Raising a lower bound a few operators at a time: the out-of-plane π electrons of the molecule C=C=C(F)F with its C2–C3 bond stretched to 1.80 Å

The molecule C₃H₂F₂ (SMILES C=C=C(F)F, with its heavy atoms numbered from the left), with its C2–C3 bond stretched from 1.30 to 1.80 Å. We keep 6 electrons in 4 localized RHF/6-31G orbitals, and freeze the other 32. Filled in the mean field: 1 = p(F4), 2 = p(F5), 3 = π(C2–C3). Empty: 4 = π*(C2–C3).

Let a_p and b_p remove an up and a down electron from orbital p, and E_pq = a_p†a_q + b_p†b_q. Then H = Σ h_pq E_pq + ½ Σ (pq|rs) (E_pq E_rs − δ_qr E_ps) is defined by these rounded integrals, with h_pq = h_qp and (pq|rs) = (qp|rs) = (rs|pq). Any others are set to zero. That can drop small repulsion integrals, apart from their mean field, which we add to h. With that and the rounding, this H is only a model of the active space. Energies are in millihartree.
h11 = −2586, h22 = −2586, h33 = −1847, h44 = −1646, h12 = 4, h13 = −139, h14 = −79, h23 = −139, h24 = −79, h34 = 315
(11|11) = 884, (11|22) = 234, (11|33) = 268, (11|44) = 285, (22|22) = 884, (22|33) = 268, (22|44) = 285, (33|33) = 417, (33|44) = 423, (44|44) = 450
(13|13) = 6, (14|14) = 27, (23|23) = 6, (24|24) = 27, (34|34) = 149
(11|12) = −8, (11|13) = 12, (11|14) = 114, (11|23) = 12, (11|24) = −6, (11|34) = −74, (22|12) = −8, (22|13) = 12, (22|14) = −6, (22|23) = 12, (22|24) = 114, (22|34) = −74, (33|12) = 4, (33|13) = 3, (33|14) = −25, (33|23) = 3, (33|24) = −25, (33|34) = −20, (44|12) = 4, (44|14) = −25, (44|24) = −25, (44|34) = 7
(12|14) = −2, (12|24) = −2, (12|34) = 2, (13|23) = 4, (13|24) = 2, (13|34) = −25, (14|23) = 2, (14|24) = 3, (14|34) = −12, (23|34) = −25, (24|34) = −12

E₀ is the lowest energy of this finite-basis H for N↑ = 3 up and N↓ = 3 down electrons. Write u_p = a_p†a_p and d_p = b_p†b_p for the occupations. ⟨H⟩ is linear in the moments, the expectation values of normal-ordered products, which make up the reduced density matrices (RDMs). As H is real, we can take the state to be real, so that a product and its adjoint have the same moment. We also average every state over exchanging up and down, so that ⟨d1⟩ = ⟨u1⟩ and so on. Minimizing ⟨H⟩ over all values of the moments that meet a chosen set of necessary conditions is a semidefinite program, and gives a lower bound (the variational 2-RDM method, or bootstrap).

The N-representability conditions that we impose are:
- Sum rules: ⟨(N↑ − 3)X⟩ = ⟨(N↓ − 3)X⟩ = 0, where X is 1, a_p†a_q or b_p†b_q.
- Products of occupations have the moments of some probability distribution over determinants. Any other moment has the box bounds ±0.5.
- The square O†O has ⟨O†O⟩ ≥ 0 for every real combination O of the operators in a chosen basis, so that their moment matrix ⟨A†B⟩ is positive semidefinite. It has a block for each way of changing N↑ and N↓, up to exchanging them: a†a (with b†b and 1), a†b, aa, ba, a†a†, a†b†, a and a†. Complete blocks give the P (pair), Q (hole pair) and G (particle–hole) conditions. With only two holes, Q alone would already be exact.

This H is small enough to diagonalize, so we do that first. To make a trial state, we take the main kets of the exact lowest state, and optimize and round their amplitudes. This trial state, which we don't normalize, gives an upper bound. In its kets, pq creates the singlet pair a_p†b_q† + a_q†b_p†, and pp creates a_p†b_p†.
ψ = 100|11 22 33⟩ − 31|11 22 44⟩ − 5|11 23 44⟩ − 5|13 22 44⟩ − 2|11 33 44⟩ − 2|22 33 44⟩
Its energy is U ≈ −8846.237, and its correlation energy, counted from its first ket, is 49. The orbitals hold 1.99, 1.99, 1.82 and 0.19 electrons, each rounded separately. By the gap we mean U minus the lower bound, and by a gain or loss a rise or fall of the lower bound. We also solve with complete blocks beforehand, and use that bound and E₀ to judge our progress and decide when to stop.

We start with an empty basis. The bound is then −11217.

At each step we look for single operators or small groups that would rule out the current minimizer, and shortlist them, mainly by cheap estimates that use ψ. We try each candidate by solving again, and keep the one that raises the bound most per operator. Those that we show or work through are picked afterwards: the winner, and a sample that favours large gains and violations. Choices are made before rounding, and ties or very near ties are broken arbitrarily. Gains, losses and computed bounds follow from the rounded gaps, so a very small gain or loss shows as zero. Moments, matrix entries, weights and other diagnostics are each rounded from unrounded values, so they can disagree in the last digits, or show as zero when small. Numbers are computed in floating point unless they are called proved. Proved bounds are rounded outwards, and the windows between them come from the printed numbers, as do percentages. By the minimizer we mean the optimal moments, taken near their analytic centre if they aren't unique.

The dual solution is a certificate: it writes ⟨H⟩ as the bound plus nonnegative terms, such as weighted squares. A term's slack is its value in ψ, so the slacks add up to the gap and show where the bound, or ψ, falls short. In a tight certificate, an operator's square can therefore have a large weight only if the operator nearly annihilates ψ. A certificate's split into squares isn't unique, so squares that we quote in different places can come from different splits. In tables, O combines the new operators, and perhaps some already in the basis, so that its square has a negative average at the minimizer.

Step 1. The gap is 2371. We try 22 candidates, and show 6.
Terms with most slack, taking at most one from each block: 351(0.5 + ⟨d1a1†a4⟩) has 175; 351(0.5 + ⟨d2a2†a4⟩) has 175.
The off-diagonal moments that lower the minimizer's energy most, relative to ψ, are ⟨a1†a3⟩ = 0.5 (0.01 in ψ; coefficient −556 in ⟨H⟩, counting every term with this moment), ⟨a2†a3⟩ = 0.5 (0.01 in ψ; coefficient −556 in ⟨H⟩), ⟨d1a1†a4⟩ = −0.5 (0.00 in ψ; coefficient 456 in ⟨H⟩) and ⟨d2a2†a4⟩ = −0.5 (0.00 in ψ; coefficient 456 in ⟨H⟩).
add | O | ⟨O†O⟩ | in ψ | gain
a3†a4, b3†b4 | a3†a4 + b3†b4 | −1.0 | 0.18 | 149
a1†b1, a1†b4 | a1†b1 − a1†b4 | −1.7 | <0.01 | 392
a3†b4, a4†b4 | a3†b4 − a4†b4 | −1.0 | 0.09 | 125
a1†b1†, a4†b1† | a1†b1† + a4†b1† | −1.7 | <0.01 | 392
a2†b2†, a2†b4† | a2†b2† + a2†b4† | −1.7 | <0.01 | 392
a2†b2†, a4†b2† | a2†b2† + a4†b2† | −1.7 | <0.01 | 392
We keep a1†b1 and a1†b4. Since a1†b4 puts an electron into the nearly full p(F4), it nearly annihilates ψ, and its square averages to only 0.0026 there. The new certificate has a1†b4 in the square of a1†b4 − 0.5 a1†b1, with weight 525.

Step 2. The gap is 1979. We try 23 candidates, and show 12.
(a) The minimizer has ⟨d2a2†a4⟩ = −0.5 (0.00 in ψ; coefficient 456 in ⟨H⟩), ⟨a2†a4⟩ = 0.33 (0.00 in ψ; coefficient −316 in ⟨H⟩), ⟨u2⟩ = 1, ⟨u4⟩ = 0, ⟨u2d2⟩ = 1 and ⟨u2d4⟩ = 0. For O = a2†b2 − a2†b4,
⟨O†O⟩ = [⟨u2⟩ − ⟨u2d2⟩] + [⟨u4⟩ − ⟨u2d4⟩] − 2[⟨a2†a4⟩ − ⟨d2a2†a4⟩] = 0.00 + 0.00 − 1.66 = −1.66, against less than 0.01 in ψ.
Adding a2†b2 and a2†b4 would constrain ⟨d2a2†a4⟩, ⟨d4a1†a2⟩, ⟨a1†b2†b1a4⟩ and ⟨a1†b2†b4a2⟩, whose box-bound terms have slack 175 + 11 + 4 + 4 = 194. They gain 412, and separately they gain 4 and 16.
(b) The minimizer has ⟨a1†b2†b1a4⟩ = 0.5 (0.00 in ψ; coefficient −8 in ⟨H⟩), ⟨u1⟩ = 1 and ⟨u1d1⟩ = 1. For O = a1†b1 + 0.4 a4†b2,
⟨O†O⟩ = [⟨u1⟩ − ⟨u1d1⟩] + 0.16[⟨u2⟩ − ⟨u2d4⟩] − 0.8⟨a1†b2†b1a4⟩ = 0.00 + 0.16 − 0.40 = −0.24, against 0.15 in ψ.
Adding a4†b2 would constrain ⟨a1†b2†b4a4⟩ and ⟨a1†b2†b1a4⟩, whose box-bound terms have slack 6 + 4 = 10. It gains 10.
Gains from other candidates: a3†a4 and b3†b4 → 149; a1†b2 → 52; a1†b3 → 55; a2†b1, a2†b2 and a2†b4 → 501; a3†b1 → 0; a3†b3 → 56; a3†b4 → 24; a4†b4 → 42; b4a3, b3a4 and b4a4 → 274; a2†b2† and a4†b2† → 392.
We keep a2†b2 and a2†b4. Since a2†b4 puts an electron into the nearly full p(F5), it nearly annihilates ψ, and its square averages to only 0.0026 there. The new certificate has a2†b4 in the square of a2†b4 − 0.55 a2†b2 − 0.03 a1†b4 + 0.008 a1†b1, with weight 480, and its cross terms with a2†b4 supply all of the coefficient −8 of ⟨a1†b2†b1a4⟩ in ⟨H⟩.

Step 3. The gap is 1567. We try 22 candidates, and show 15.
Terms with most slack: 298(0.5 + ⟨a3†b4†b3a4⟩) has 149; 251(0.5 + ⟨d4a3†a4⟩) has 125; 143(0.5 + ⟨d3a3†a4⟩) has 71.
(a) The minimizer has ⟨d2a1†a4⟩ = −0.5 (0.00 in ψ; coefficient −24 in ⟨H⟩), ⟨a1†a4⟩ = 0.25 (0.00 in ψ; coefficient −316 in ⟨H⟩), ⟨u1⟩ = 1, ⟨u4⟩ = 0, ⟨u1d2⟩ = 1 and ⟨u2d4⟩ = 0. For O = a2†b1 − a2†b4,
⟨O†O⟩ = [⟨u1⟩ − ⟨u1d2⟩] + [⟨u4⟩ − ⟨u2d4⟩] − 2[⟨a1†a4⟩ − ⟨d2a1†a4⟩] = 0.00 + 0.00 − 1.50 = −1.50, against 0.01 in ψ.
Adding a2†b1 would constrain ⟨d2a1†a4⟩, ⟨d1a1†a2⟩, ⟨d2a1†a2⟩ and ⟨a1†b1†b4a2⟩, whose box-bound terms have slack 23 + 12 + 12 + 4 = 51. It gains 89.
(b) The minimizer has ⟨a1†a3⟩ = 0.5 (0.01 in ψ; coefficient −556 in ⟨H⟩) and ⟨a1†b3†b2a3⟩ = −0.5 (0.00 in ψ; coefficient 16 in ⟨H⟩). For A = a2†b1, B = a2†b3, C = a3†b3 and D = a4†b4,
⟨A†A⟩ = ⟨u1⟩ − ⟨u1d2⟩ = 0
⟨A†B⟩ = ⟨a1†a3⟩ − ⟨d2a1†a3⟩ = 0.25, ⟨B†B⟩ = ⟨u3⟩ − ⟨u2d3⟩ = 0
⟨A†C⟩ = −⟨a1†b3†b2a3⟩ = 0.5, ⟨B†C⟩ = −⟨d3a2†a3⟩ = −0.5, ⟨C†C⟩ = ⟨u3⟩ − ⟨u3d3⟩ = 0
⟨A†D⟩ = −⟨a1†b4†b2a4⟩ = 0.5, ⟨B†D⟩ = −⟨a2†b4†b3a4⟩ = −0.5, ⟨C†D⟩ = −⟨a3†b4†b3a4⟩ = 0.5, ⟨D†D⟩ = ⟨u4⟩ − ⟨u4d4⟩ = 0
So O = A − B − 0.7C − 0.7D has ⟨O†O⟩ = −2.8, against 0.01 in ψ.
Adding a2†b1, a2†b3, a3†b3 and a4†b4 would constrain ⟨a3†b4†b3a4⟩, ⟨a1†a3⟩, ⟨a2†a3⟩, ⟨a1†b3†b4a3⟩ and 17 more, whose box-bound terms have slack 149 + 51 + 51 + 50 + 294 = 595. They gain 534.
(c) The minimizer has ⟨a3†b4†b3a4⟩ = −0.5 (0.00 in ψ; coefficient 298 in ⟨H⟩) and ⟨u3u4⟩ = 0. For O = a3†a4 + b3†b4,
⟨O†O⟩ = 2[⟨u4⟩ − ⟨u3u4⟩] + 2⟨a3†b4†b3a4⟩ = 0.00 − 1.00 = −1.00, against 0.18 in ψ.
Adding a3†a4 and b3†b4 would constrain ⟨a3†b4†b3a4⟩, whose box-bound term has slack 149. They gain 149.
Gains from other candidates: a1†b2 → 89; a2†b1, a2†b3 and a4†b4 → 247; a3†b2 → 4; a3†b3 → 112; a3†b4 → 48; a4†b2 → 47; a4†b4 → 84; b4a2, b4a3 and b3a4 → 197; b4a3, b1a4 and b3a4 → 197; b4a3 and b3a4 → 149; b4a3, b3a4 and b4a4 → 275; a3†b4† and a4†b3† → 149.
We keep a2†b1, a2†b3, a3†b3 and a4†b4.

Step 4. The gap is 1033. We try 22 candidates.
Off the diagonal, the energy is lowered most by ⟨a3†a4⟩ = −0.25 (0.00 in ψ; coefficient 1260 in ⟨H⟩), ⟨a1†a3⟩ = 0.5 (0.01 in ψ; coefficient −556 in ⟨H⟩) and ⟨a2†a3⟩ = 0.5 (0.01 in ψ; coefficient −556 in ⟨H⟩).
As a check, we then solve for each operator not yet in block a†b, with these gains: a1†b2 → 46; a1†b3 → 211; a3†b1 → 115; a3†b2 → 168; a3†b4 → 380; a4†b1 → 59; a4†b2 → 37; a4†b3 → 115.
The best of these is also the best of our candidates. We keep a3†b4, which moves an electron from π*(C2–C3) to π(C2–C3) and flips its spin. The new certificate has a3†b4 in the square of a3†b4 − 0.32 a4†b4 − 0.21 a3†b3 + 0.1 a2†b3 + …, with weight 501, and its cross terms with a3†b4 supply all of the coefficient −100 of ⟨a2†b4†b3a3⟩ in ⟨H⟩.

Step 5. The gap is 653. We try 22 candidates, and show 11.
Terms with most slack: 158(0.5 − ⟨d1a2†a3⟩) has 77; 298(0.5 + ⟨a3†b3†b4a4⟩) has 66.
(a) The minimizer has ⟨a1†b4†b3a2⟩ = −0.5 (0.00 in ψ; coefficient 8 in ⟨H⟩), ⟨u2d4⟩ = 0.57 (0.09 in ψ), ⟨u3⟩ = 0.45 (0.91 in ψ), ⟨u4⟩ = 0.57 and ⟨u1d3⟩ = 0.45. For O = a1†b3 − a2†b4,
⟨O†O⟩ = [⟨u3⟩ − ⟨u1d3⟩] + [⟨u4⟩ − ⟨u2d4⟩] + 2⟨a1†b4†b3a2⟩ = 0.00 + 0.00 − 1.00 = −1.00, against less than 0.01 in ψ.
Adding a1†b3 would constrain ⟨a1†b4†b3a3⟩, ⟨a1†a3⟩, ⟨a1†b4†b3a4⟩, ⟨d3a1†a3⟩ and 3 more, whose box-bound terms have slack 50 + 39 + 24 + 18 + 10 = 141. It gains 270.
(b) The minimizer has ⟨a1†b4†b3a3⟩ = 0.5 (0.00 in ψ; coefficient −100 in ⟨H⟩), ⟨u1u3⟩ = 0.45 and ⟨u3u4⟩ = 0.02. For O = b1†b3 − 0.6 a3†a4,
⟨O†O⟩ = [⟨u3⟩ − ⟨u1u3⟩] + 0.36[⟨u4⟩ − ⟨u3u4⟩] − 1.2⟨a1†b4†b3a3⟩ = 0.00 + 0.20 − 0.60 = −0.40, against 0.036 in ψ.
Adding a3†a4 and b1†b3 would constrain ⟨a1†b4†b3a3⟩, whose box-bound term has slack 50. They gain 44.
(c) The minimizer has ⟨a1†b3†b4a4⟩ = 0.5 (0.05 in ψ; coefficient −48 in ⟨H⟩) and ⟨u1d4⟩ = 0.57 (0.09 in ψ). For A = a1†b4, B = a4†b3, C = a4†b1 and D = a4†b2,
⟨A†A⟩ = ⟨u4⟩ − ⟨u1d4⟩ = 0.00
⟨A†B⟩ = −⟨a1†b3†b4a4⟩ = −0.5, ⟨B†B⟩ = ⟨u3⟩ − ⟨u3d4⟩ = 0.02
⟨A†C⟩ = −⟨a1†b1†b4a4⟩ = 0.5, ⟨B†C⟩ = ⟨a1†a3⟩ − ⟨d4a1†a3⟩ = 0.48, ⟨C†C⟩ = ⟨u1⟩ − ⟨u1d4⟩ = 0.43
⟨A†D⟩ = −⟨a1†b2†b4a4⟩ = 0.5, ⟨B†D⟩ = ⟨a2†a3⟩ − ⟨d4a2†a3⟩ = 0.29, ⟨C†D⟩ = ⟨a1†a2⟩ − ⟨d4a1†a2⟩ = −0.24, ⟨D†D⟩ = ⟨u2⟩ − ⟨u2d4⟩ = 0.41
So O = A + 0.9B − 0.7C − 0.6D has ⟨O†O⟩ = −2.9, against 1.4 in ψ.
Adding a4†b1, a4†b2 and a4†b3 would constrain ⟨a3†b3†b4a4⟩, ⟨a1†a3⟩, ⟨a1†b1†b4a4⟩, ⟨a2†b2†b4a4⟩ and 8 more, whose box-bound terms have slack 66 + 39 + 26 + 26 + 100 = 257. They gain 276, and separately they gain 78, 60 and 167.
Gains from other candidates: a1†a3 and b3†b4 → 44; a4†b3 → 167; a1†b2† and a1†b4† → 39; a2†b1† and a3†b1† → 53; a2†b1†, a3†b3† and a4†b4† → 99; a3†b3† and a4†b1† → 50; a4†b1† and a4†b3† → 128; a1† and a3† → 111.
We keep a1†b3, which moves an electron from π(C2–C3) to p(F4) and flips its spin.

Step 6. The gap is 383. We try 22 candidates, and show 8.
Terms with most slack: 158(0.5 − ⟨d1a2†a3⟩) has 77; 298(0.5 + ⟨a3†b3†b4a4⟩) has 66; the square of a3†b4 + 0.26 a1†b4 − 0.15 a4†b4 + 0.11 a1†b1 + … with weight 469 has 38.
(a) The minimizer has ⟨u3d4⟩ = 0.52 (0.01 in ψ), ⟨a1†b3†b4a4⟩ = 0.5 (0.05 in ψ; coefficient −48 in ⟨H⟩), ⟨a3†b3†b4a4⟩ = −0.5 (−0.28 in ψ; coefficient 298 in ⟨H⟩), ⟨u3⟩ = 0.65, ⟨u4⟩ = 0.53, ⟨u1d4⟩ = 0.50 and ⟨d4a1†a3⟩ = −0.01. For O = a4†b3 + 0.8 a1†b4 − 0.8 a3†b4,
⟨O†O⟩ = [⟨u3⟩ − ⟨u3d4⟩] + 0.64[⟨u4⟩ − ⟨u1d4⟩] + 0.64[⟨u4⟩ − ⟨u3d4⟩] − 1.6⟨a1†b3†b4a4⟩ + 1.6⟨a3†b3†b4a4⟩ + 1.28⟨d4a1†a3⟩ = 0.13 + 0.02 + 0.01 − 0.80 − 0.80 − 0.01 = −1.45, against 0.46 in ψ.
Adding a4†b3 would constrain ⟨a3†b3†b4a4⟩, ⟨d3a2†a4⟩, ⟨a1†b3†b4a4⟩, ⟨a2†b3†b4a4⟩ and ⟨a1†b4†b2a3⟩, whose box-bound terms have slack 66 + 23 + 22 + 22 + 4 = 137. It gains 170.
(b) The minimizer has ⟨d3a2†a4⟩ = 0.5 (0.00 in ψ; coefficient −100 in ⟨H⟩), ⟨d1a2†a4⟩ = −0.5 (0.00 in ψ; coefficient −24 in ⟨H⟩), ⟨u2u4⟩ = 0.44 (0.09 in ψ), ⟨u1⟩ = 0.91 and ⟨u1u3⟩ = 0.56. For O = b2†b4 − 0.7 u3 + 0.6 u1,
⟨O†O⟩ = [⟨u4⟩ − ⟨u2u4⟩] + 0.49⟨u3⟩ + 0.36⟨u1⟩ − 1.4⟨d3a2†a4⟩ + 1.2⟨d1a2†a4⟩ − 0.84⟨u1u3⟩ = 0.09 + 0.32 + 0.33 − 0.70 − 0.60 − 0.47 = −1.03, against 0.05 in ψ.
Adding u1, u3 and b2†b4 would constrain ⟨d3a2†a4⟩ and ⟨d1a2†a4⟩, whose box-bound terms have slack 23 + 15 = 38. They gain 30.
(c) The minimizer has ⟨a1†b4†b2a3⟩ = −0.5 (0.00 in ψ; coefficient 8 in ⟨H⟩), ⟨u2⟩ = 0.91 and ⟨u1d2⟩ = 0.85. For O = a3†b4 − 0.9 a1†b2,
⟨O†O⟩ = [⟨u4⟩ − ⟨u3d4⟩] + 0.81[⟨u2⟩ − ⟨u1d2⟩] + 1.8⟨a1†b4†b2a3⟩ = 0.01 + 0.05 − 0.90 = −0.84, against 0.093 in ψ.
Adding a1†b2 would constrain ⟨d1a2†a3⟩, ⟨d1a2†a4⟩, ⟨a1†b4†b2a2⟩ and ⟨a1†b4†b2a3⟩, whose box-bound terms have slack 77 + 15 + 4 + 4 = 100. It gains 84.
Gains from other candidates: a3†b1 → 99; a3†b2, a4†b2 and a4†b3 → 322; b3a3 and b4a4 → 37; a2†b1† and a4†b1† → 26; a3†b2† and a3†b4† → 38.
We keep a4†b3, which moves an electron from π(C2–C3) to π*(C2–C3) and flips its spin. To see why a3†b4 and a4†b3 go together, note that a3†b4|11 22 44⟩ = −a4†b3|11 22 33⟩. These kets have amplitudes −31 and 100 in ψ, so they cancel in a3†b4 − 0.31 a4†b3. Its square averages to 0.0045 in ψ, against 0.091 for a3†b4 alone. The new certificate has a4†b3 in the square of a3†b4 − 0.39 a4†b3 + 0.34 a1†b1 − 0.29 a3†b3 + …, with weight 381, and its cross terms with a4†b3 supply all of the coefficient 298 of ⟨a3†b3†b4a4⟩ in ⟨H⟩.

Step 7. The gap is 213.0. We try 24 candidates, and show 6.
Terms with most slack: 158(0.5 − ⟨d1a2†a3⟩) has 77; 54(0.5 + ⟨a1†b1†b4a4⟩) has 26; 54(0.5 + ⟨a2†b2†b4a4⟩) has 26.
Off the diagonal, the energy is lowered most by ⟨a2†a3⟩ = 0.27 (0.01 in ψ; coefficient −556 in ⟨H⟩), ⟨d2a2†a4⟩ = −0.22 (0.00 in ψ; coefficient 456 in ⟨H⟩) and ⟨a1†a3⟩ = 0.07 (0.01 in ψ; coefficient −556 in ⟨H⟩).
add | O | ⟨O†O⟩ | in ψ | gain
a1†a4, b4†b1 | a1†a4 + 0.5 b4†b1 | −0.27 | 0.21 | 19.6
a2†a3, d1 | a2†a3 − 0.4 d1 | −0.23 | 0.15 | 27.8
a3†a2, b1†b3, b2†b3 | a3†a2 + b1†b3 + b2†b3 | −2.8 | 0.11 | 14.8
a3†b1 | a3†b1 − 0.8 a1†b3 − 0.8 a2†b4 | −1.5 | 0.10 | 100.3
a3†b2 | a3†b2 − 0.8 a1†b3 − 0.8 a1†b4 | −1.5 | 0.09 | 111.1
a1†a2†, a2†a4† | a1†a2† + a2†a4† | −1.0 | 0 | 8.0
We keep a3†b2, which moves an electron from p(F5) to π(C2–C3) and flips its spin. The new certificate has a3†b2 in the square of a2†b2 − 0.58 a3†b3 + 0.56 a3†b2 + 0.53 a4†b4 + …, with weight 178, and its cross terms with a3†b2 supply −116 of the coefficient −556 of ⟨a2†a3⟩ in ⟨H⟩.

Step 8. The gap is 101.9. We try 22 candidates, and show 12.
(a) The minimizer has ⟨a1†b4†b2a2⟩ = 0.5 (0.00 in ψ; coefficient −8 in ⟨H⟩), ⟨u2⟩ = 0.99, ⟨u4⟩ = 0.15, ⟨u1d2⟩ = 0.97 and ⟨u2d4⟩ = 0.14. For O = a1†b2 + a2†b4,
⟨O†O⟩ = [⟨u2⟩ − ⟨u1d2⟩] + [⟨u4⟩ − ⟨u2d4⟩] − 2⟨a1†b4†b2a2⟩ = 0.02 + 0.01 − 1.00 = −0.97, against 0.01 in ψ.
Adding a1†b2 would constrain ⟨a1†b4†b2a2⟩, whose box-bound term has slack 4. It gains 10.0.
(b) The minimizer has ⟨u1a2†a4⟩ = 0.5 (0.00 in ψ; coefficient −16 in ⟨H⟩), ⟨u1⟩ = 0.98, ⟨u1u2⟩ = 0.97, ⟨u1u4⟩ = 0.13 and ⟨a2†a4⟩ = 0.05. For O = a1†a2† − a1†a4†,
⟨O†O⟩ = [1 − ⟨u1⟩ − ⟨u2⟩ + ⟨u1u2⟩] + [1 − ⟨u1⟩ − ⟨u4⟩ + ⟨u1u4⟩] − 2[⟨u1a2†a4⟩ − ⟨a2†a4⟩] = 0.00 + 0.00 − 0.90 = −0.90, against 0 in ψ.
Adding a1†a2† and a1†a4† would constrain ⟨u1a2†a4⟩, whose box-bound term has slack 8. They gain 7.1.
(c) The minimizer has ⟨a1†b2†b3a4⟩ = −0.5 (0.00 in ψ; coefficient 8 in ⟨H⟩), ⟨u3⟩ = 0.88, ⟨u1d3⟩ = 0.88 and ⟨a1†b1†b3a2⟩ = 0.00. For O = a1†b3 − a2†b1 − 0.8 a4†b2,
⟨O†O⟩ = [⟨u3⟩ − ⟨u1d3⟩] + [⟨u1⟩ − ⟨u1d2⟩] + 0.64[⟨u2⟩ − ⟨u2d4⟩] + 2⟨a1†b1†b3a2⟩ + 1.6⟨a1†b2†b3a4⟩ − 1.6⟨a1†b4†b2a2⟩ = 0.00 + 0.01 + 0.54 + 0.00 − 0.80 − 0.80 = −1.05, against 0.58 in ψ.
Adding a4†b2 would constrain ⟨a2†b2†b4a4⟩, ⟨a1†b2†b4a4⟩, ⟨a1†b4†b2a2⟩ and ⟨a1†b2†b3a4⟩, whose box-bound terms have slack 26 + 6 + 4 + 4 = 40. It gains 40.9.
Gains from other candidates: a2†a4 and b4†b2 → 20.1; a4†a1 and b1†b4 → 19.2; a4†a2 and b2†b4 → 20.1; b3†b1, b3†b2 and b3†b4 → 13.6; a3†b1 → 16.6; a3†b1, a4†b1 and a4†b2 → 81.1; a4†b1 → 34.9; a1†b1†, a3†b3† and a4†b4† → 35.2; a1†b1† and a4†b4† → 26.2.
We keep a4†b2, which moves an electron from p(F5) to π*(C2–C3) and flips its spin.

Step 9. The gap is 61.0. We try 22 candidates.
Off the diagonal, the energy is lowered most by ⟨a1†a3⟩ = 0.06 (0.01 in ψ; coefficient −556 in ⟨H⟩), ⟨a1†b1†b4a4⟩ = −0.5 (−0.02 in ψ; coefficient 54 in ⟨H⟩) and ⟨a2†a3⟩ = 0.048 (0.015 in ψ; coefficient −556 in ⟨H⟩).
As a check, we then solve for each operator not yet in block a†b, with these gains: a1†b2 → 6.1; a3†b1 → 12.8; a4†b1 → 28.6.
The best of these is also the best of our candidates. We keep a4†b1, which moves an electron from p(F4) to π*(C2–C3) and flips its spin. The new certificate has a4†b1 in the square of a3†b4 − 0.97 a1†b4 + 0.74 a1†b1 + 0.14 a4†b1 + …, with weight 193, and its cross terms with a4†b1 supply all of the coefficient 54 of ⟨a1†b1†b4a4⟩ in ⟨H⟩.

Step 10. The gap is 32.4. We try 22 candidates, and show 8.
Terms with most slack: 16(0.5 + ⟨u3a1†a4⟩) has 8; 12(0.5 + ⟨a1†b1†b3a3⟩) has 6; 9.4(0.5 + ⟨u3a2†a4⟩) has 5.
(a) The minimizer has ⟨u3a2†a4⟩ = −0.5 (0.00 in ψ; coefficient 0 in ⟨H⟩), ⟨u2⟩ = 0.99, ⟨u4⟩ = 0.14, ⟨u2u3⟩ = 0.87, ⟨u3u4⟩ = 0.03 and ⟨a2†a4⟩ = 0. For O = a3†a2 − a3†a4,
⟨O†O⟩ = [⟨u2⟩ − ⟨u2u3⟩] + [⟨u4⟩ − ⟨u3u4⟩] − 2[⟨a2†a4⟩ − ⟨u3a2†a4⟩] = 0.12 + 0.11 − 1.00 = −0.77, against 0.18 in ψ.
Adding a3†a2 and a3†a4 would constrain ⟨u3a2†a4⟩, whose box-bound term has slack 4.7. They gain 6.1.
(b) The minimizer has ⟨u3a1†a4⟩ = −0.5 (0.00 in ψ; coefficient 0 in ⟨H⟩), ⟨u1⟩ = 0.98, ⟨u3⟩ = 0.89, ⟨u1u3⟩ = 0.87 and ⟨a1†a4⟩ = −0.02. For O = a1†a3† − a3†a4†,
⟨O†O⟩ = [1 − ⟨u1⟩ − ⟨u3⟩ + ⟨u1u3⟩] + [1 − ⟨u3⟩ − ⟨u4⟩ + ⟨u3u4⟩] − 2[⟨a1†a4⟩ − ⟨u3a1†a4⟩] = 0.00 + 0.00 − 0.96 = −0.96, against 0 in ψ.
Adding a1†a3† and a3†a4† would constrain ⟨u3a1†a4⟩, whose box-bound term has slack 8.0. They gain 7.6.
(c) The minimizer has ⟨a1†b1†b3a3⟩ = −0.5 (0.01 in ψ; coefficient 12 in ⟨H⟩) and ⟨u1d3⟩ = 0.88. For O = a1†b3 − 0.9 a3†b1,
⟨O†O⟩ = [⟨u3⟩ − ⟨u1d3⟩] + 0.81[⟨u1⟩ − ⟨u1d3⟩] + 1.8⟨a1†b1†b3a3⟩ = 0.01 + 0.08 − 0.90 = −0.81, against 0.083 in ψ.
Adding a3†b1 would constrain ⟨a1†b1†b3a3⟩, whose box-bound term has slack 6.1. It gains 11.6.
Gains from other candidates: a3†a1, a3†a2 and a3†a4 → 14.2; a3†a1 and a3†a4 → 5.7; b1†b2 and b1†b4 → 7.7; b3†b1 and b3†b4 → 5.7; a1†b1† and a3†b3† → 6.0.
We keep a3†b1, which moves an electron from p(F4) to π(C2–C3) and flips its spin. Note that a2†b1|11 23 44⟩ = −a3†b1|11 22 44⟩. These kets have amplitudes −5 and −31 in ψ, so they cancel in a2†b1 + 0.16 a3†b1. Its square averages to 0.00013 in ψ, against 0.0026 for a2†b1 alone. The new certificate has a3†b1 in the square of a2†b1 − 0.73 a3†b3 + 0.47 a4†b4 + 0.4 a3†b1 + …, with weight 133.

Step 11. The gap is 20.84. We try 23 candidates, and show 9.
(a) The minimizer has ⟨u1a2†a4⟩ = 0.5 (0.00 in ψ; coefficient −16 in ⟨H⟩). For A = a1†a2† and B = a1†a4†,
⟨A†A⟩ = 1 − ⟨u1⟩ − ⟨u2⟩ + ⟨u1u2⟩ = 0
⟨A†B⟩ = −⟨a2†a4⟩ + ⟨u1a2†a4⟩ = 0.5, ⟨B†B⟩ = 1 − ⟨u1⟩ − ⟨u4⟩ + ⟨u1u4⟩ = 0
So O = A − B has ⟨O†O⟩ = −1.0, against 0 in ψ.
Adding a1†a2† and a1†a4† would constrain ⟨u1a2†a4⟩, whose box-bound term has slack 2.3. They gain 7.99.
(b) The minimizer has ⟨u1a2†a4⟩ = 0.5 (0.00 in ψ; coefficient −16 in ⟨H⟩), ⟨u2⟩ = 1.00, ⟨u4⟩ = 0.11, ⟨u1u2⟩ = 0.99, ⟨u1u4⟩ = 0.10 and ⟨a2†a4⟩ = 0. For O = b1†b2 + b1†b4,
⟨O†O⟩ = [⟨u2⟩ − ⟨u1u2⟩] + [⟨u4⟩ − ⟨u1u4⟩] + 2[⟨a2†a4⟩ − ⟨u1a2†a4⟩] = 0.01 + 0.01 − 1.00 = −0.98, against 0.01 in ψ.
Adding b1†b2 and b1†b4 would constrain ⟨u1a2†a4⟩, whose box-bound term has slack 2.3. They gain 7.92.
(c) The minimizer has ⟨u3a1†a4⟩ = −0.5 (0.00 in ψ; coefficient 0 in ⟨H⟩) and ⟨u3⟩ = 0.90. For O = a1†a4 + 0.4 u3,
⟨O†O⟩ = [⟨u4⟩ − ⟨u1u4⟩] + 0.16⟨u3⟩ + 0.8⟨u3a1†a4⟩ = 0.01 + 0.14 − 0.40 = −0.25, against 0.15 in ψ.
Adding a1†a4 and u3 would constrain ⟨u3a1†a4⟩, whose box-bound term has slack 6.6. They gain 6.95.
Gains from other candidates: b1†b3 and b4†b3 → 6.96; b3†b1 and b3†b4 → 6.39; b3†b2 and b3†b4 → 6.41; a1†b2 → 0.37; a1†a3† and a3†a4† → 7.97; a2†a3† and a3†a4† → 7.99.
We keep a1†a2† and a1†a4†.

Step 12. The gap is 12.85. We try 23 candidates, and show 12.
(a) The minimizer has ⟨a1†b4†b2a3⟩ = −0.018 (0.000 in ψ; coefficient 8 in ⟨H⟩), ⟨u2⟩ = 0.995, ⟨u3⟩ = 0.90, ⟨u4⟩ = 0.105, ⟨u1d2⟩ = 0.991, ⟨u3d4⟩ = 0.011, ⟨a1†b3†b2a4⟩ = −0.006 and ⟨a3†b3†b4a4⟩ = −0.283. For O = a1†b2 − 0.9 a3†b4 + 0.3 a4†b3,
⟨O†O⟩ = [⟨u2⟩ − ⟨u1d2⟩] + 0.81[⟨u4⟩ − ⟨u3d4⟩] + 0.09[⟨u3⟩ − ⟨u3d4⟩] + 1.8⟨a1†b4†b2a3⟩ − 0.6⟨a1†b3†b2a4⟩ + 0.54⟨a3†b3†b4a4⟩ = 0.004 + 0.076 + 0.080 − 0.032 + 0.004 − 0.153 = −0.021, against 0.0067 in ψ.
Adding a1†b2 gains 0.34.
(b) The minimizer has ⟨u2a1†a4⟩ = 0.5 (0.00 in ψ; coefficient −16 in ⟨H⟩). For A = a1†a2† and B = a2†a4†,
⟨A†A⟩ = 1 − ⟨u1⟩ − ⟨u2⟩ + ⟨u1u2⟩ = 0
⟨A†B⟩ = ⟨a1†a4⟩ − ⟨u2a1†a4⟩ = −0.5, ⟨B†B⟩ = 1 − ⟨u2⟩ − ⟨u4⟩ + ⟨u2u4⟩ = 0
So O = A + B has ⟨O†O⟩ = −1.0, against 0 in ψ.
Adding a2†a4† would constrain ⟨u4a1†a2⟩ and ⟨u2a1†a4⟩, whose box-bound terms have slack 2.0 + 1.4 = 3.4. It gains 9.96.
Gains from other candidates: a1†a3 and a4†a3 → 6.96; a1†a4, a2†a1 and a2†a4 → 9.89; a1†a4 and a2†a4 → 1.98; a1†a4 and u3 → 6.95; a2†a1 and u4 → 1.91; a3†a1 and a3†a4 → 6.39; b1†b2 and d4 → 1.91; b1†b3 and b2†b3 → 1.95; b3†b1 and b3†b4 → 6.39; a3a1 and a4a3 → 6.47.
We keep a2†a4†, which puts a pair into p(F5) and π*(C2–C3).

With 18 operators added, the bound is −8849.128 and the gap is 2.891. We stop here to keep the program small.

If a square averages to −v at the minimizer, forcing it up to zero should raise the bound by about kv²/2, where k is its stiffness. A new operator often gains more than that, since it allows other squares too. One extra solve gives the stiffness of every square: 1/k = gᵀ(∇²Φ)⁻¹g, where g is the gradient of that average with respect to the independent moments, and Φ = −μ Σ log det is the interior-point solver's barrier, summed over the blocks and scalar inequalities, at the central path's point with μ = gap/200. These estimates can be a poor guide, so we leave them out at steps where box bounds account for much of the gap, and out of a step's table, or its set of worked examples, if that has an estimate far above the gap.

To judge what completing one block would gain, we can add up kv²/2 over the negative eigenvectors that it would have at the last minimizer:
block | lowest eigenvalue | Σ kv²/2 | gain
a†a | −0.021 | <0.001 | 1.108
a†b | −0.018 | 0.091 | 0.332
aa | 0.0024 | 0 | 0.000
ba | 0.0010 | 0 | 0.000
a†a† | 0 | 0 | 0.000
a†b† | −0.028 | 0.46 | 2.481
Completing every block, which gives all of P, Q and G, would leave a gap of 0.410. Adding the T1 and T2 conditions as well, ⟨O†O + OO†⟩ ≥ 0 for every cubic O, would leave 0.410.

A cheaper search takes the candidate with the highest score per operator at each step, without trying the others. Let −v be the lowest eigenvalue that the candidate's block would have at the minimizer, and s the average in ψ of that eigenvector's square. From the same start, each score picks up to 13 operators, and stops sooner if it finds no candidate that fits. These are its picks, and the gap after each:
By the violation v: a1†b1 and a1†b4 → 1979; a2†b1 → 1962; a2†b4 → 1894; a2†b2 → 1478; a3†b3 → 1358; a4†b4 → 1134; a3†b4 → 814; a1†b3 → 653; a2†b3 → 383; a4†b3 → 213.0; a3†b1 → 112.7; a3†b2 → 85.3.
By the relative violation v/(v + s): a1†a2† and a1†a4† → 2369; a2†a4† → 2364; a1†b2† and a1†b4† → 2330; a2†b1† → 2326; a2†b4† → 2272; a3†b4† → 2264; a4†b1† → 2207; a4†b2† → 2156; a4†b3† → 2007; a1†b1† → 1579; a2†b2† → 1148.
By their product v²/(v + s): a1†b1† and a1†b4† → 1979; a2†b1† → 1955; a2†b4† → 1894; a2†b2† → 1486; a3†b3† → 1366; a4†b1† → 1280; a4†b3† → 1121; a3†b2† → 1063; a3†b1† → 972; a4†b2† → 601; a2†b3† → 387; a4†b4† → 177.5.
The search above left 61.0 after 13 operators.

For a proof in whole numbers, we take the conditions that we chose, and leave out operators or split blocks wherever that loses little. We then search for whole numbers near their sum-of-squares certificate for 4⟨H⟩, by lattice reduction and simulated annealing. Each Gram matrix Z below is given by its lower triangle. It is positive semidefinite, since in Gaussian elimination every pivot is positive, and so Σ Z_AB ⟨A†B⟩ ≥ 0.

a1†b4: 3347
a2†b4: −5 2651
a3†b4: 509 325 2016
a1†b3: 378 −24 234 1866
a2†b3: −28 371 272 −35 1489
a4†b4: 30 166 −365 1 −4 1225
a3†b3: 224 225 −142 600 439 −596 877
a2†b1: 16 −127 −16 0 384 −24 −32 826
a1†b1: −1135 −2 98 309 −34 −108 −24 96 722
a2†b2: 5 −1016 63 −14 163 −108 −24 96 0 574
a4†b3: 26 21 −596 −53 −64 99 92 −16 −98 −63 193
a3†b1: 0 −23 78 −24 26 95 −144 199 75 14 −34 84
a3†b2: −23 0 210 −58 −24 100 −168 0 34 36 −72 35 58
a4†b2: −14 −108 75 7 0 −20 −25 16 18 50 −30 8 11 9
a4†b1: −108 −10 70 0 7 −5 −24 −6 48 11 −29 4 12 5 8
Pivots: 3347, 2651, 1899, 1806, 1407, 1133, 81, 371, 150, 106, 0.18, 2.1, 1.0, 0.002, 0.05

a1†a2†: 14945
a1†a4†: −32 14935
a2†a4†: 32 8 14926
Pivots: 14945, 14935, 14926

Sum rules: (N↑ − 3)(192 a1†a3 + 192 a2†a3 − 1184 a3†a4 + 64 b1†b2 + 960 b1†b3 − 350 b1†b4 + 590 b2†b3 − 108 b2†b4 − 420 b3†b4)
Subtract the averages of all these from 4⟨H⟩. For example, these coefficients of 4⟨H⟩ split as follows:
⟨a1†a3⟩: −2224 = 1040 (a†b) − 3264 (sum rules)
⟨a2†a3⟩: −2224 = −70 (a†b) − 2154 (sum rules)
⟨a1†b3†b4a4⟩: −192 = −192 (a†b)
⟨a2†b3†b4a4⟩: −192 = −192 (a†b)
⟨a3†b3†b4a4⟩: 1192 = 1192 (a†b)
The part of the remainder that has only occupations is −44806 + 7552⟨u1⟩ + 8542⟨u2⟩ − 19201⟨u3⟩ + 7454⟨u4⟩ − 13073⟨u1u2⟩ + 2096⟨u1u3⟩ − 12871⟨u1u4⟩ + 4258⟨u1d1⟩ + 2698⟨u1d2⟩ + 4094⟨u1d3⟩ + 5635⟨u1d4⟩ + 2096⟨u2u3⟩ − 12862⟨u2u4⟩ + 4110⟨u2d2⟩ + 3691⟨u2d3⟩ + 4940⟨u2d4⟩ + 2192⟨u3u4⟩ + 2545⟨u3d3⟩ + 5593⟨u3d4⟩ + 3025⟨u4d4⟩.
Its lowest values on determinants, each averaged with its image under the exchange of up and down, are −35398 on u1u2u3d1d2d3, −35398 on u1u2u4d1d2d4, −35398 on u1u2u4d1d3d4, −35394 on u1u2u4d2d3d4, −35392.5 on u1u3u4d2d3d4 and −35386.5 on u1u2u3d1d2d4.
Every other moment cancels.
So E₀ ≥ −35398/4. The computed bound was −8849.128, so this shorter proof gives up 0.372.

With the trial state, we have proved −8849.50 ≤ E₀ ≤ −8846.23, a window of 3.27, or 6.7% of ψ's correlation energy. Our earlier diagonalization gave E₀ ≈ −8846.65, so the lower bound is off by 2.85 and the upper by 0.42.